The mean square radius and inner probability of the relative motion of two trapped electrons, for l = 3

One particle moves in the 3D continuum with H = −½∇² + V, where V = 1/(2r) + r²/2. Its lowest state with angular momentum l = 3 is ψ, with energy E₀. Enclose the mean square radius ⟨r²⟩ and the inner probability P that r < 3, using trial functions that are r³ exp(−κr) times a polynomial of n terms. Bounds are rounded outwards. Widths are taken from the printed bounds; other table entries, intermediate steps and diagnostics use unrounded values.

The bound τ is rounded up, except where it multiplies another number. The table's energies E are rounded up too.

Dropping the repulsion leaves an oscillator, so the second l = 3 level is at least β = 13/2.

Take the radial trial function φ = g = r³ exp(−2r). Averages over the density g²r² are [rᵏ] = (k + 8)!/(40320×4ᵏ). Hφ = hg, with h = 17/(2r) − 2 + r²/2. So E = [h] = 17/4 − 2 + 45/16 = 81/16 = 5.0625, and [h²] = 289/14 − 17 + 4 + 153/8 − 45/4 + 1485/128 = 24299/896 ≈ 27.1194, which before rounding leaves the variance σ² ≈ 1.4905. By Temple and Eckart, φ's angle to ψ has tan θ ≤ τ = σ/(β − E) = 1.2209/1.4375 ≈ 0.8493.

A small angle alone does not bound an unbounded A. But expanding ⟨ψ|A|φ⟩ about either state shows that their means differ by at most τ(Δ + Δ_ψ), where Δ and Δ_ψ are the standard deviations of A in φ and ψ. For A = r², φ has ⟨A⟩ = 45/8 = 5.625 and ⟨A²⟩ = 1485/32, so Δ = 3.843. The gap limits ψ's spread: Aψ's excited part has the energy ½⟨A′²⟩, so Δ_ψ² ≤ ⟨A′²⟩/(2(β − E)) = 1.391⟨r²⟩. The unknown X = ⟨r²⟩ then obeys X ≤ 8.889 + 1.002√X, so X ≤ 12.42. From below, A ≥ 0 is enough (Weinhold): ⟨A⟩ ≥ ⟨ψ|A|φ⟩²/5.625 ≥ (5.625 − 0.8493×3.843)²/(5.625(1 + τ²)) ≈ 0.5759.

In φ, P = 1 − (883103/35) exp(−12) ≈ 0.8450 = sin²(1.166). A projector's angle changes by at most θ ≤ 0.7041, so P lies in [0.19, 1.00].

Each row takes the round κ with the least τ, in a range set by a numerical estimate of ⟨r⟩, with round coefficients up to n = 2 and Ritz vectors beyond, all evaluated in exact rationals. The times leave out the search:
n | κ | ms | E | σ | τ | ⟨r²⟩ in φ | in ψ | P in φ | in ψ
1 | 2 | 0.3 | 5.06250 | 1.22 | 0.850 | 5.625 | [0.5, 12.5] | 0.8450 | [0.19, 1.00]
2 | 8/3 | 0.8 | 4.84776 | 0.650 | 0.394 | 4.969 | [2.53, 7.30] | 0.9076 | [0.60, 1.00]
3 | 10/3 | 2 | 4.78117 | 0.424 | 0.247 | 4.750 | [3.39, 6.03] | 0.9368 | [0.77, 1.00]
4 | 8/3 | 2 | 4.77001 | 0.330 | 0.191 | 4.726 | [3.72, 5.67] | 0.9456 | [0.831, 0.998]
6 | 11/3 | 3 | 4.75670 | 0.0890 | 0.0511 | 4.637 | [4.40, 4.87] | 0.9576 | [0.934, 0.976]
8 | 11/3 | 6 | 4.75592 | 0.0304 | 0.0175 | 4.630 | [4.55, 4.71] | 0.9595 | [0.952, 0.967]
12 | 9/2 | 8 | 4.75585 | 0.00157 | 0.000903 | 4.6289 | [4.6250, 4.6330] | 0.95993 | [0.95957, 0.96028]

The last intervals are 0.17% and 0.074% of their middles wide. Finite differences (uncertified) give ⟨r²⟩ = 4.629 and P = 0.9599, and the rest of the spectrum from 6.74, so β keeps 88% of the gap. The worked φ's true tan θ is 0.28, against 0.85. For ⟨r²⟩, the true Δ_ψ is 2.16, against the last row's bound of 2.31.